Ising network of six spins with a mode that reaches one spin

With Pauli matrices X, Y, Z, and no cut-off on the quanta, whose energy is the unit,
H = h + a†a + gV(a + a†), g = 1.5,
h = 0.25(X₁ + X₂ + X₃ + X₄ + X₅ + X₆) − 0.25(Z₁Z₂ + Z₂Z₃ + Z₂Z₄ + Z₂Z₅ + Z₂Z₆ + Z₃Z₄ + Z₃Z₅ + Z₄Z₅),
V = Z₃.
Enclose the lowest energy E.

Bounds are rounded outwards (lower ones down, upper ones up). Gaps come from the printed numbers.

h has the lowest level −2.373. With |A|² = A†A, dropping |a + gV|² leaves h − 2.25V² ≥ −4.623, where
V² = 1.
The bound ignores the commutators
C = [h, V] = −0.5iY₃,
D = [V, C] = −X₃,
C†C = 0.25.

Eigenstates have ⟨[H, Va]⟩ = ⟨(C − V)a − gV²⟩ = 0. Adding cg times this and its adjoint turns the square into |a + g(1 − c)V − gcC|², and leaves h − g²[(1 + c²)V² − c(1 − c)D + c²C†C]. Its lowest level, a lower bound on E for any c, is at least −4.609 at c = 0.02, −4.604 at 0.03, −4.597 at 0.05, −4.602 at 0.1 and −4.636 at 0.15 (near the best of eleven values tried, 20 ms in all). For c = 0.05 the operator is
h − 2.255625V² + 0.106875D − 0.005625C†C = −2.25703125 + 0.25(X₁ + X₂ + X₄ + X₅ + X₆) + 0.143125X₃ − 0.25(Z₁Z₂ + Z₂Z₃ + Z₂Z₄ + Z₂Z₅ + Z₂Z₆ + Z₃Z₄ + Z₃Z₅ + Z₄Z₅).

The adiabatic bound works with the coordinate q = (a + a†)/2 instead. The zero-point energy of an oscillator of frequency κ gives a†a ≥ (1 − κ²)q² − (1 − κ)/2, and what is left can be minimized at each q. The lowest level of h + 3qV is concave in q, so it lies above its chords, and its slope is at most 3 in size. At q = 0, ±0.25, …, ±1.75 it is at least −2.373, −3.092, −3.835, −4.581, −5.329, −6.077, −6.826, −7.576. With κ = 0.1 the worst piece is −2.326 − 3q + 0.99q² − 0.45, at q ≈ 1.515, so E ≥ −5.049. A finer and wider grid gives −5.049 at κ = 0.1, and a coherent state at q = 1.5 gives E ≤ −4.575.

Ritz gives −3.420 with 1 quantum, −3.957 with 2, −4.422 with 4 and −4.5740 with 8. From below, E ≥ x if every 64×64 pivot Fₙ = h + n − x − (n + 1)g²VFₙ₊₁⁻¹V is positive, where a completed square shows Fₙ ≥ n/2 for large n. With that and Ritz at 26 quanta, E is in [−4.5767013, −4.5767012] (0.1 s). Relative to the shift from h's level (≈ 2.20) the gaps are 2.1% (square), 0.92% (commutator) and 21% (adiabatic).

uncertified means | h | D
lowest level at c = 0 | −2.37 | 0.37
at c = 0.05 | −2.37 | 0.24
Ritz state, with ⟨a†a⟩ ≈ 2.2 | −2.33 | 0.05

As g varies, with the lower bounds on the left:
g | square | commutator (c) | adiabatic (κ) | E | coherent state
0.375 | −2.514 | −2.511 (0.1) | −2.765 (0.65) | [−2.503, −2.502] | −2.492
0.75 | −2.936 | −2.925 (0.1) | −3.302 (0.35) | [−2.907, −2.906] | −2.899
1.125 | −3.639 | −3.620 (0.1) | −4.048 (0.2) | [−3.598, −3.597] | −3.594
1.5 | −4.623 | −4.597 (0.05) | −5.049 (0.1) | [−4.577, −4.576] | −4.575
2.25 | −7.436 | −7.399 (0.05) | −7.874 (0.05) | [−7.386, −7.385] | −7.382
3 | −11.373 | −11.331 (0.03) | −11.820 (0.05) | [−11.322, −11.321] | −11.321